Contact forces on a line: energy bounds for AAAABB with masses 1 : 6

Particles on a continuous line, at zero total momentum, have H = Σpᵢ²/2mᵢ − Σgᵢⱼ δ(xᵢ − xⱼ), with ħ = 1, masses m_A = 1 and m_B = 6, and couplings g_AA = 0, g_AB = 1 and g_BB = 0. Like particles are bosons. Bound the bottom E of the spectrum of AAAABB, and test its stability.

Bounds given as decimals are rounded outwards (lower ones down, upper ones up), and decimal values of ε down. Percentages come from the printed numbers.

Pairs. If the kinetic energy is shared out as Σaᵢⱼpᵢⱼ², with pᵢⱼ conjugate to xᵢ − xⱼ, each attractive pair contributes at least −g²/4a. With μ the reduced mass, the naive a = 1/(10μ) drops the pairs' overall motion, and Hall and Post's a = (mᵢ + mⱼ)/(2μΣm) does not. Their optimized version also mixes spectators' momenta into each pᵢⱼ (particles are numbered alphabetically). Percentages are gaps to the best upper bound, relative to its size.
The attractive pairs AB get a = 7/60 and E ≥ 8 × (−15/7) = −120/7 (244%), or a = 49/192 and E ≥ 8 × (−48/49) = −384/49 (57%). With p₁₅ = (p₁ − p₅)/2 − (66/191)(p₂ + p₃ + p₄) − (49/191)p₆, the shares can be a = 0.3496, rounded down, and E ≥ −5.721 (15%).

Orderings. Cut space into the orderings of the particles, and split each contact's g into shares y and y′ for the two orderings that meet there. In one ordering, give the particles numbers u that step up by y from left to right. Completing the squares |∂ᵢΨ + 2mᵢuᵢΨ|², with Σmu shifted to 0, absorbs those shares and leaves the energy ε = −2[Σmu² − (Σmu)²/Σm], so E ≥ min ε. One choice is y = g/2. Another is Barta's, 2mᵢuᵢ = −∂ᵢ ln ψ for ψ = exp(−Σκᵢⱼ|xᵢ − xⱼ|) with κ = μg, and then ε is ψ's local energy. Mirror images are counted together.
Here κ = 0 (AA), 6/7 (AB) and 0 (BB).
ordering | ε for y = g/2 | 2mu from ψ | its ε
AAAABB | −3/2 | −12/7, −12/7, −12/7, −12/7, 24/7, 24/7 | −384/49
AAABAB | −87/8 | −12/7, −12/7, −12/7, 12/7, 0, 24/7 | −276/49
AAABBA | −15/8 | −12/7, −12/7, −12/7, 12/7, 12/7, 12/7 | −312/49
AABAAB | −19/2 | −12/7, −12/7, 0, 0, 0, 24/7 | −192/49
AABABA | −95/8 | −12/7, −12/7, 0, 0, 12/7, 12/7 | −228/49
AABBAA | −2 | −12/7, −12/7, 0, 0, 12/7, 12/7 | −288/49
ABAAAB | −63/8 | −12/7, −12/7, 0, 0, 0, 24/7 | −132/49
ABAABA | −10 | −12/7, −12/7, 0, 0, 12/7, 12/7 | −24/7
BAAAAB | −6 | −24/7, 0, 0, 0, 0, 24/7 | −96/49
Halving is limited by AABABA, where u = (0, 0, 1/2, 1, 3/2, 2) and E ≥ −2[20 − 15²/16] = −95/8 (139%). Barta's choice is limited by AAAABB, and gives E ≥ −384/49 (57%).

Best shares. Maximizing min ε, with y + y′ ≥ g at each contact, is a convex problem, whose solution is rounded here. The last column compares its multipliers with the orderings' probabilities in the best one-term trial state, each rounded so that they add up to 1.
ordering | y | ε | probability
AAAABB | 0, 0, 0, 0.919, 0 | −5.068 | 0.075 / 0.053
AAABAB | 0, 0, 0.77, 0.081, 0.272 | −5.065 | 0.092 / 0.079
AAABBA | 0, 0, 0.86, 0, 0.728 | −5.069 | 0.236 / 0.208
AABAAB | 0, 0.648, 0.23, 0, 0.352 | −5.075 | 0.080 / 0.091
AABABA | 0, 0.712, 0.14, 0.204, 0.648 | −5.063 | 0.228 / 0.238
AABBAA | 0, 0.796, 0, 0.796, 0 | −5.069 | 0.163 / 0.152
ABAAAB | 0.541, 0.352, 0, 0, 0.411 | −5.073 | 0.047 / 0.071
ABAABA | 0.589, 0.288, 0, 0.288, 0.589 | −5.068 | 0.072 / 0.094
BAAAAB | 0.459, 0, 0, 0, 0.459 | −5.057 | 0.007 / 0.014
So E ≥ −5.075, and with six decimals in y, E ≥ −5.068 (1.8%, 0.1 s).

Upper bounds. The state exp(−Σ c × gap between neighbours) is continuous if each rate c depends only on the two groups that the gap separates, and an ordering then has weight Π1/c, as does its mirror image.
Barta's ψ has c = 12/7 (A|AAABB), 24/7 (B|AAAAB), 24/7 (AA|AABB), 24/7 (AB|AAAB), 48/7 (BB|AAAA), 36/7 (AAA|ABB) and 24/7 (AAB|AAB), and the weighted mean of its ε gives E ≤ −4.726. Rates (1.6, 4.2, 3.3, 4.2, 6.3, 4.8, 4.2) give −4.922, and a sum of six such terms gives −4.978 (11 s).

Result. The same method bounds the fragments, whose energies are the break-up thresholds. For the whole cluster, −5.068 ≤ E ≤ −4.978. The thresholds obey E(AAABB) ≥ −3.700, E(AABB) + E(AA) ≥ −2.380, E(AAAAB) ≥ −1.738 and E(AAAB) + E(AB) ≥ −1.727, and the rest are no lower than the last, so AAAABB is stable by at least 1.2.